Quantum energy of scalar vibrations on the triakis triangular lattice at T = 1/4

The infinite triakis triangular lattice has sites A, B and C in each cell (r₁,r₂). The bonds are A–B, A–B(−1,0), A–B(0,−1), B–B(1,0), B–B(0,1), B–B(1,−1), B–C, B–C(−1,0), B–C(0,−1) and their translates, where a bare letter means cell 0. Each site has one displacement u, with mass 1 on A, C and 4 on B. Bonds have energy ½κ(u − u′)², with κ = 1 on every bond. With ħ and Boltzmann's constant 1, bound W, the excess of the quantum over the classical mean energy per mode.

Bounds are rounded outwards (lower ones down, upper ones up), and the gaps between them come from the printed numbers.

W is the mean of g = T(y coth y − 1), y = 2√x, over the eigenvalues x = ω² of D, the matrix of force constants with each row divided by the mass of its site. As a sum of 2Tx/(x + ν²) over Matsubara frequencies ν, g(x) has derivatives of alternating sign. The largest absolute row sum of D is 6, so x ≤ 6.

Each of the two sites A and C has three springs to mass 4, so Dᵢᵢ = 3 and (D²)ᵢᵢ = 3² + 3×1/4 = 39/4.
Site B has six springs to mass 4 and six springs to mass 1, so Dᵢᵢ = 3 and (D²)ᵢᵢ = 3² + 6×1/16 + 6×1/4 = 87/8.

For k = 0, 1, …, the moments mₖ = ⟨xᵏ⟩ begin 1, 3, 81/8, 581/16, 17391/128, 4199/8, 1063965/512, 536567/64. The means of (6 − x)xᵏ begin 3, 63/8, 391/16, 10497/128, 18581/64, 548451/512.

A Gauss, Radau or Lobatto rule replaces the spectrum by a few weighted nodes with the same moments up to order K, fixing none, one or both ends of x's range as nodes. The others are the roots of a polynomial that is orthogonal under the weight which vanishes at those ends. The rule integrates a Hermite interpolant of g, whose remainder has one sign, so rules with a node at 0 give lower bounds and the others upper bounds.
K = 1: Lobatto gives (1/2) g(0) + (1/2) g(6), so W ≥ 0.487.
   Gauss gives g(3), so W ≤ 0.618.
K = 2: Radau gives (1/9) g(0) + (8/9) g(27/8), so W ≥ 0.595.
   Radau gives (8/9) g(21/8) + (1/9) g(6) ≈ 0.5001 + 0.1083, so W ≤ 0.609.
K = 3: Lobatto gives (241/3128) g(0) + 0.8760 g(391/126) + (137/2920) g(6) ≈ 0 + 0.5539 + 0.0457, so W ≥ 0.5996.
   Gauss, from the roots of 72x² − 380x + 411, gives 0.338854 g((95 − √1627)/36) + 0.66115 g((95 + √1627)/36) ≈ 0.12711 + 0.47621, so W ≤ 0.6034.
K = 4: Radau, from the roots of 6576x² − 40896x + 58427, gives 0.03972 g(0) + 0.472212 g(2.22403) + 0.488063 g(3.99495) ≈ 0 + 0.235868 + 0.366068, so W ≥ 0.60193.
   Radau, from the roots of 11568x² − 54864x + 49787, gives 0.244656 g(1.22266) + 0.7384085 g(3.520080) + 0.016935 g(6) ≈ 0.077384 + 0.508857 + 0.016510, so W ≤ 0.60276.
K = 5: Lobatto, from the roots of 796592x² − 4624680x + 6055727, gives 0.03343 g(0) + 0.3840324 g(1.994963) + 0.576133 g(3.81062) + 0.006408 g(6) ≈ 0 + 0.177117 + 0.418753 + 0.006247, so W ≥ 0.60211.
   Gauss, from the roots of 3376x³ − 25272x² + 52567x − 24413, gives 0.10492 g(0.64978) + 0.533245 g(2.67380) + 0.3618363 g(4.162202) ≈ 0.019561 + 0.303924 + 0.278852, so W ≤ 0.60234.

Gaps are relative to the last row's midpoint, W ≈ 0.602, and K = 9 is skipped.
K | W ≥ | W ≤ | gap/W
6 | 0.602265 | 0.602310 | 0.0075%
7 | 0.602274 | 0.602287 | 0.0022%
8 | 0.6022812 | 0.6022841 | 0.00048%
10 | 0.60228238 | 0.60228259 | 3.5×10⁻⁵%
These rules and 20 exact moments took 0.08 s. The Wigner–Kirkwood series begins 1 − 9/10 + 166/135 − 5797/3150 ≈ −0.5107, with growing terms from the second on. Over a range of T, K = 8 gives:
T | W ≥ | W ≤
1 | 0.237035 | 0.237036
1/2 | 0.415560 | 0.415561
1/4 | 0.602281 | 0.602285
1/8 | 0.72191 | 0.72208
1/16 | 0.78358 | 0.78429

The derivatives of √x and ln x alternate too, so the K = 10 rules put the zero-point energy per mode at 0.84584 ≤ ⟨ω⟩/2 ≤ 0.84665. For the classical free energy T⟨ln(ω/T)⟩ they give only the upper bound 0.4697, since the lower rule has a node at ω = 0.